Lowest energy at 2/3 flux quantum per cell in an oblique lattice with plane group p2

A spinless charge in the infinite plane has H = (−i∇ − A)² + V, with

V = 0.05 C₁ + 0.1 C₂ + 0.05 C₃
C₁ = cos x
C₂ = cos y
C₃ = cos(x − y)

The coordinates are the phases bᵢ·r of the cell's reciprocal basis, so ∇² = ∂x² + 0.5∂x∂y + 1.25∂y², with energies in units of ħ²b₁²/2m. Reciprocal vectors G = (h, j) have integer entries, and |G|² = h² + 0.5hj + 1.25j². Lengths are in units of 1/b₁. The field B = curl A is uniform, and B times the cell's area is 2π × 2/3. Bound the bottom E₀ of the spectrum.

Bounds are rounded outwards (lower ones down, upper ones up) unless marked ≈, and the factors exp(−X/2) and √(1 − exp(−X)) below are rounded up. Percentages come from the printed numbers.

The cell's area is 4π²/√1.1875, so B ≈ 0.11562339, and without V the Landau levels are (2n + 1)B. Term by term V ≥ −(0.05×1 + 0.1×1 + 0.05×1) = −0.2, and subdividing the cell proves V ≥ v = −0.113. Hence E₀ ≥ B + v ≥ 0.0026. By the diamagnetic inequality, E₀ is also at least its value with no field, which plane waves put above −0.0058. To mix the two, let K = (−i∇ − A)² ≥ B and write H = 0.8K + (0.2K + V). The bracket is at least the bottom of −0.2∇² + V, which plane waves put above −0.0240. So E₀ ≥ 0.8B − 0.0240 ≥ 0.0684, better than either.

Let P project on the lowest Landau level. It turns a wave exp(iG·r) into exp(−X/2) times a unitary, with X = |G|²/2B. These are the waves of V and V²:

wave | G² | sum of coefficients' sizes ≤ | X | exp(−X/2) ≤
C₁ | 1 | 1 | 4.32 | 0.116
C₂ | 1.25 | 1 | 5.405 | 0.068
C₃ | 1.75 | 1 | 7.57 | 0.023
C₄ = cos(x + y) | 2.75 | 1 | 11.9 | 0.003
C₅ = cos 2x | 4 | 1 | 17.3 | 0.001
C₆ = cos(2x − y) | 4.25 | 1 | 18.4 | 0.001
C₇ = cos(x − 2y) | 5 | 1 | 21.6 | 0.001
C₈ = cos 2y | 5 | 1 | 21.6 | 0.001
C₉ = cos(2x − 2y) | 7 | 1 | 30.3 | 0.001

So ‖PVP‖ ≤ 0.05×0.116 + 0.1×0.068 + 0.05×0.023 = 0.01375. Each wave leaks out of the level with amplitude √(1 − exp(−X)), so the squared coupling to higher levels is at most (0.05×0.994 + 0.1×0.998 + 0.05×1)² ≤ 0.03981. It's also at most ‖PV²P‖, and
V² = 0.0075 + 0.005 C₁ + 0.0025 C₂ + 0.005 C₃ + 0.005 C₄ + 0.00125 C₅ + 0.0025 C₆ + 0.005 C₇ + 0.005 C₈ + 0.00125 C₉
makes that at most 0.0075 + 0.005×0.116 + 0.0025×0.068 + 0.005×0.023 + 0.005×0.003 + 0.00125×0.001 + 0.0025×0.001 + 0.005×0.001 + 0.005×0.001 + 0.00125×0.001 ≤ 0.00840. The two blocks of H are at least B − 0.01375 ≥ 0.10187 and 3B + v ≥ 0.23387. The 2×2 matrix with that diagonal and squared coupling 0.0084 gives E₀ ≥ 0.0549, which is no improvement. From above, the level's Gaussian state damps each wave by exp(−X). Centred at (1, 1)π, where C₁ ≈ −1.00, C₂ ≈ −1.00 and C₃ ≈ 1.00, it gives E₀ ≤ 0.1146.

The unitaries for (1, 0) and (0, 1) commute up to exp(±2πi × 3/2), so they reduce to 2×2 clock and shift matrices, times phases exp(iθ₁) and exp(iθ₂). Now let P keep N levels. At each θ, Ritz's method gives an upper bound. Any E < (2N + 1)B + v is a lower one if no eigenvalue falls below it on subtracting [PV²P − (PVP)²]/[(2N + 1)B + v − E] (Schur). The best state's energy is stationary in θ, so a grid of half-spacing δ misses it by at most ½Σ|V(G)|(|h| + |j|)²δ² ≈ 0.175δ², an allowance that the lower bounds include.

N | (2N + 1)B + v | E₀ ≥ | E₀ ≤ | width/(B − E₀) | allowance for θ | time
1 | 0.23 | 0.0652 | 0.1068 | 270% | 0.00015 | 1.2 s
2 | 0.47 | 0.0881 | 0.1068 | 122% | 0.00015 | 0.7 s
4 | 0.93 | 0.0973 | 0.1039 | 43% | 0.00015 | 0.6 s
8 | 1.85 | 0.1000 | 0.1015 | 9.8% | 1.6×10⁻⁵ | 1.1 s
32 | 7.40 | 0.1002407 | 0.1002427 | 0.013% | 1.8×10⁻⁶ | 6.1 s

So 0.1002407 ≤ E₀ ≤ 0.1002427, and the lattice lowers the energy by between 0.0153806 and 0.0153827. The lowest level's upper bound alone finds 57% of the proved 0.0153806. At other fields:

flux quanta | B | E₀ | B − E₀
0 | 0 | [−0.0058, −0.0057] | [0.0057, 0.0058]
2/3 | 0.11562339 | [0.1002407, 0.1002427] | [0.0153806, 0.0153827]
1 | 0.17344 | [0.1384, 0.1385] | [0.0349, 0.0351]
2 | 0.34687 | [0.2958, 0.2959] | [0.0509, 0.0511]